A correlation in the Ising antiferromagnet in a field on the stacked Lieb lattice

The infinite stacked Lieb lattice has sites A, B and C in each cell (x,y,z). The bonds are A–A(0,0,1), A–B, A–B(−1,0,0), A–C, A–C(0,−1,0), B–B(0,0,1), C–C(0,0,1) and their translates, where a bare letter means cell 0. Each site has a spin + or −, and δᵢⱼ is 1 for equal spins and 0 otherwise, while uᵢ is 1 for + and 0 for −. The Boltzmann weight has a factor (2/3)^δᵢⱼ for each bond and (5/3)^uᵢ for each site. Up to a shift of the energy's zero, that is H = −ΣJσᵢσⱼ − hΣσᵢ with βJ = −0.203 and βh = 0.255. Bound ⟨δᵢⱼ⟩ on sites A and C, averaged over the lattice's symmetries, in any periodic Gibbs state.

Bounds are rounded outwards (lower ones down, upper ones up), and the gaps between them come from the printed numbers.

Averaging over lattice symmetries keeps a state Gibbs. In a Gibbs state any finite set of free sites has Boltzmann probabilities given its boundary (the Dobrushin–Lanford–Ruelle equations), but the boundary's distribution is unknown. So any quantity's average lies between its least and greatest conditional mean, and terms that average to zero by symmetry may be added to it first. The tables give these conditional means, with one boundary state for each distinct row of means, and in each ⟨X⟩ is the wanted average.

Let site 0 = B be free, with the boundary 1 = A, 2 = A(1,0,0), 3 = B(0,0,1), 4 = B(0,0,−1). Take X = (δ₀₁ + δ₀₂)/2, Y = u₀ and V = (u₃ + u₄)/2. By symmetry ⟨Y⟩ = ⟨V⟩.
boundary | odds +:− | X | Y | V | X + (1/11)(Y − V) | X − (2/19)(Y − V)
++++ | 80:243 | 80/323 | 80/323 | 1 | 637/3553 | 0.327
+++− | 20:27 | 20/47 | 20/47 | 1/2 | 0.419 | 0.433
++−− | 5:3 | 5/8 | 5/8 | 0 | 0.682 | 0.559
+−++ | 20:27 | 1/2 | 20/47 | 1 | 0.448 | 1001/1786
+−+− | 5:3 | 1/2 | 5/8 | 1/2 | 0.511 | 0.487
+−−− | 15:4 | 1/2 | 15/19 | 0 | 0.572 | 0.417
−−++ | 5:3 | 3/8 | 5/8 | 1 | 0.341 | 0.414
−−+− | 15:4 | 4/19 | 15/19 | 1/2 | 0.237 | 0.180
−−−− | 135:16 | 16/151 | 135/151 | 0 | 0.187 | 0.012
X + (1/11)(Y − V) is least at ++++, so ⟨X⟩ ≥ 637/3553. X − (2/19)(Y − V) is greatest at +−++, so ⟨X⟩ ≤ 1001/1786.

Let sites 0 = B and 1 = B(0,0,1) be free, with the boundary 2 = A, 3 = A(1,0,0), 4 = B(0,0,−1), 5 = A(0,0,1), 6 = A(1,0,1), 7 = B(0,0,2). Take X = (δ₀₂ + δ₀₃ + δ₁₅ + δ₁₆)/4, Y = (δ₀₅ + δ₀₆ + δ₁₂ + δ₁₃)/4 and V = (δ₂₄ + δ₃₄ + δ₅₇ + δ₆₇)/4. By symmetry ⟨Y⟩ = ⟨V⟩.
boundary | odds ++:+−:−+:−− | X | Y | V | X − (1/6)(Y − V) | X − (1/17)(Y − V)
++++++ | 1600:4860:4860:6561 | 0.361 | 0.361 | 1 | 0.468 | 0.399
+++++− | 400:540:1215:729 | 365/824 | 365/824 | 1/2 | 0.452 | 0.446
++++−+ | 400:540:1215:729 | 0.413 | 0.530 | 3/4 | 0.450 | 0.426
++++−− | 400:240:1215:324 | 0.39686 | 0.62058 | 3/4 | 0.418 | 0.404
+++−−+ | 400:240:1215:324 | 0.276 | 0.724 | 1/2 | 0.239 | 0.263
+++−−− | 1200:320:3645:432 | 0.202966 | 0.797034 | 1 | 0.23679 | 0.215
++−++− | 100:135:135:81 | 235/451 | 235/451 | 0 | 0.434 | 0.490
++−+−+ | 100:135:135:81 | 0.5105 | 0.5105 | 1/4 | 0.467 | 0.495
++−+−− | 100:60:135:36 | 0.492 | 0.605 | 1/4 | 0.433 | 0.471
++−−−+ | 100:60:135:36 | 128/331 | 203/331 | 0 | 0.284 | 0.351
++−−−− | 300:80:405:48 | 254/833 | 579/833 | 1/2 | 0.272 | 0.293
+−++−+ | 100:135:135:81 | 1/2 | 1/2 | 1/2 | 0.500 | 1/2
+−+−−+ | 100:60:135:36 | 0.395 | 0.508 | 1/4 | 0.352 | 0.380
+−+−−− | 300:80:405:48 | 0.327 | 0.522 | 3/4 | 0.365 | 0.340
+−−−−+ | 25:15:15:4 | 97/236 | 97/236 | 1/4 | 0.384 | 0.402
+−−−−− | 225:60:135:16 | 147/436 | 369/872 | 3/4 | 0.392 | 0.356
−−+−−+ | 25:15:15:4 | 19/59 | 19/59 | 0 | 0.268 | 0.303
−−+−−− | 225:60:135:16 | 227/872 | 227/872 | 1/2 | 0.300 | 0.274
−−−−−− | 2025:540:540:64 | 0.190596 | 0.190596 | 1 | 0.325 | 0.238
X − (1/6)(Y − V) is least at +++−−−, so ⟨X⟩ ≥ 0.2367. X − (1/17)(Y − V) is greatest at +−++−+, so ⟨X⟩ ≤ 1/2.

Using every such identity gives a linear program for the boundary states' probabilities. Each row below adds one set of free sites, which replaces any that it contains. Gaps are relative to |⟨δᵢⱼ⟩ − 1/2|, the distance from random states, which is 0.099 at the Monte Carlo estimate ⟨δᵢⱼ⟩ ≈ 0.401.
region added | unknowns | ⟨δᵢⱼ⟩ ≥ | ⟨δᵢⱼ⟩ ≤ | gap | time
each single site | 27 | 0.212 | 0.513 | 304% | 0.02 s
B, B(0,0,1) | 42 | 0.268 | 0.494 | 228% | 0.02 s
B(−1,0,0), A | 144 | 0.310 | 0.460 | 152% | 0.04 s
A, A(0,0,1) | 267 | 0.320 | 0.450 | 131% | 0.1 s
B, B(0,0,1), B(0,0,2) | 327 | 0.331 | 0.449 | 119% | 0.1 s
B(−1,0,−1), B(−1,0,0), A | 591 | 0.344 | 0.439 | 96% | 0.5 s
B(−1,0,−1), B(−1,0,0), A, B(−1,0,1) | 555 | 0.344 | 0.438 | 95% | 0.4 s
B(0,0,−1), A, B, A(1,0,0), B(0,0,1) | 891 | 0.356 | 0.426 | 71% | 1 s

In row 3, the range is [0.203, 0.725] from one region and its own symmetries alone, [0.250, 0.596] with identities between single sites and [0.307, 0.460] with those between pairs. With the weight (2/3)^(δᵢⱼ) changed to w^(δᵢⱼ), row 3 gives [0.018, 0.462] at w = 1/3, [0.117, 0.453] at w = 1/2, [0.432, 0.478] at w = 4/5 and [0.477, 0.494] at w = 7/8.